Lower bounds from smaller clusters, for charges (+3, −1, +1, −3) of masses (10, 10, 3, 1) in a plane

Four point charges move in a continuous plane, with H = Σ pᵢ²/2mᵢ + Σᵢ<ⱼ qᵢqⱼ/rᵢⱼ and ħ = 1. Particles 1 to 4 have charges +3, −1, +1, −3 and masses 10, 10, 3, 1. E is the bottom of the spectrum, at zero total momentum. Labels such as 12 name groups of particles. Bound E by splitting H.

Bounds are rounded outwards (lower ones down, upper ones up). Gaps, and percentages of them, come from the printed numbers.

If H is split into pieces, E is at least the sum of their ground energies. An attraction −g/r with kinetic energy νk²/2, where the momentum k is conjugate to the separation, has the ground energy −2g²/ν. An isolated pair has ν = 1/mᵢ + 1/mⱼ:
attracting pairs | g | ν | energy alone
12 | 3 | 0.2 | −90
14 | 9 | 1.1 | −147.3
23 | 1 | 13/30 | −60/13
34 | 3 | 4/3 | −13.5

Drop the repulsions (13, 24) and divide each particle's kinetic energy equally among its attractions. Rounded down, the pairs get ν₁₂ = 0.1; ν₁₄ = 0.55; ν₂₃ = 0.2166; ν₃₄ = 2/3, so E ≥ −2[9/0.1 + 81/0.55 + 1/0.2166 + 9/(2/3)] ≥ −510.78. Better, particle 1 gives all to 12; 2 gives all to 12; 3 gives 0.31 to 23 and 0.69 to 34; 4 gives 0.92 to 14 and 0.08 to 34. Then ν₁₂ = 0.2; ν₁₄ = 0.92; ν₂₃ = 0.1033; ν₃₄ = 0.31, and E ≥ −2[9/0.2 + 81/0.92 + 1/0.1033 + 9/0.31] ≥ −343.52.

At zero total momentum p₁ can be eliminated, and any combination Σcₙpₙ with cⱼ − cᵢ = 1 (and c₁ = 0) is conjugate to the separation of i and j. A semidefinite program picks
k₁₂ = p₂ + 0.459p₃ + 0.205p₄, ν₁₂ = 0.1933
k₁₄ = 0.065p₂ + 0.186p₃ + p₄, ν₁₄ = 1.028
k₂₃ = −0.096p₂ + 0.904p₃ + 0.067p₄, ν₂₃ = 0.153
k₃₄ = −0.034p₂ − 0.66p₃ + 0.34p₄, ν₃₄ = 0.53
To three decimals, Σνk² is 0.2p₂² + 0.432p₃² + 1.098p₄² + 0.2p₂·p₃ + 0.199p₂·p₄ + 0.199p₃·p₄, and twice the kinetic energy is 0.2p₂² + 0.433p₃² + 1.1p₄² + 0.2p₂·p₃ + 0.2p₂·p₄ + 0.2p₃·p₄. Unrounded, the latter minus the former is positive semidefinite. So E ≥ −2[9/0.1933 + 81/1.028 + 1/0.153 + 9/0.53] ≥ −297.75.

A triple can also keep part of a repulsion. Each takes a positive part of the kinetic form, which fixes its three ν (rounded here, with their shares of the isolated values; the rest of each is spent in triples that lack that pair). Its energy is at least inf (hφ)/φ for its Hamiltonian h and any φ > 0 (Barta). Here log φ is a polynomial of 255 terms in compactified distances, and Bernstein expansions verify the infimum. With optimized shares:
124: potential −2.52/r₁₂ − 6.3/r₁₄ + 3/r₂₄, with ν₁₂ = 0.1645 (82%), ν₁₄ = 0.7120 (65%), ν₂₄ = 0.6740 (61%). Its pair 14 alone would have −111.5, and the triple is above −123.916.
123: potential −0.48/r₁₂ − 1/r₂₃ + 0.84/r₁₃, with ν₁₂ = 0.03533 (18%), ν₂₃ = 0.16389 (38%), ν₁₃ = 0.10075 (23%). Its pair 12 alone would have −13.04, and the triple is above −14.141.
134: potential −2.7/r₁₄ − 3/r₃₄ + 2.16/r₁₃, with ν₁₄ = 0.3878 (35%), ν₃₄ = 0.8500 (64%), ν₁₃ = 0.2288 (53%). Its pair 14 alone would have −37.60, and the triple is above −43.810.
No attraction goes to 234. So E ≥ −123.916 − 14.141 − 43.810 ≥ −181.87.

From above, 200 correlated Gaussians give E ≤ −176.94, in ball arithmetic. Relative to that energy:
pieces | E ≥ | gap | seconds
pairs, equal shares | −510.78 | 189% | –
pairs, tuned shares | −343.52 | 94% | –
pairs, mixed momenta | −297.75 | 68% | 0.03
triples | −181.87 | 2.8% | 130
Thus −181.87 ≤ E ≤ −176.94, from the row for triples. Triples close 96% of the gap that pairs leave.

The rest is uncertified. The triples' own trial energies add up to −180.30, so up to about 32% of their gap comes from bounding them, and the rest from the splitting. With the repulsions dropped, the best triples would give about −291. In the Gaussian state the repulsion is 21.3 (13) and 56.4 (24), or 64% of the pairs' gap of 120.81. Each triple's mean in that state exceeds its bound. The last column is the loss, relative to |E|, of the best splitting without that triple and its copies.
triple | mean | excess, over all copies | loss without it
124 | −122.045 | 1.871 | 35%
123 | −13.189 | 0.952 | 1.5%
134 | −41.709 | 2.101 | 14%

The relaxations' optimal ⟨1/r⟩, beside the Gaussian state's:
pairs | coupling | pairs' optimum | triples' optimum | Gaussians
12 | −3 | 62.1 | 51 | 51.7
13 | +3 | dropped | 7.8 | 7.09
14 | −9 | 35.0 | 27 | 27.3
23 | −1 | 26.1 | 10 | 7.53
24 | +3 | dropped | 18 | 18.8
34 | −3 | 22.6 | 9.9 | 7.83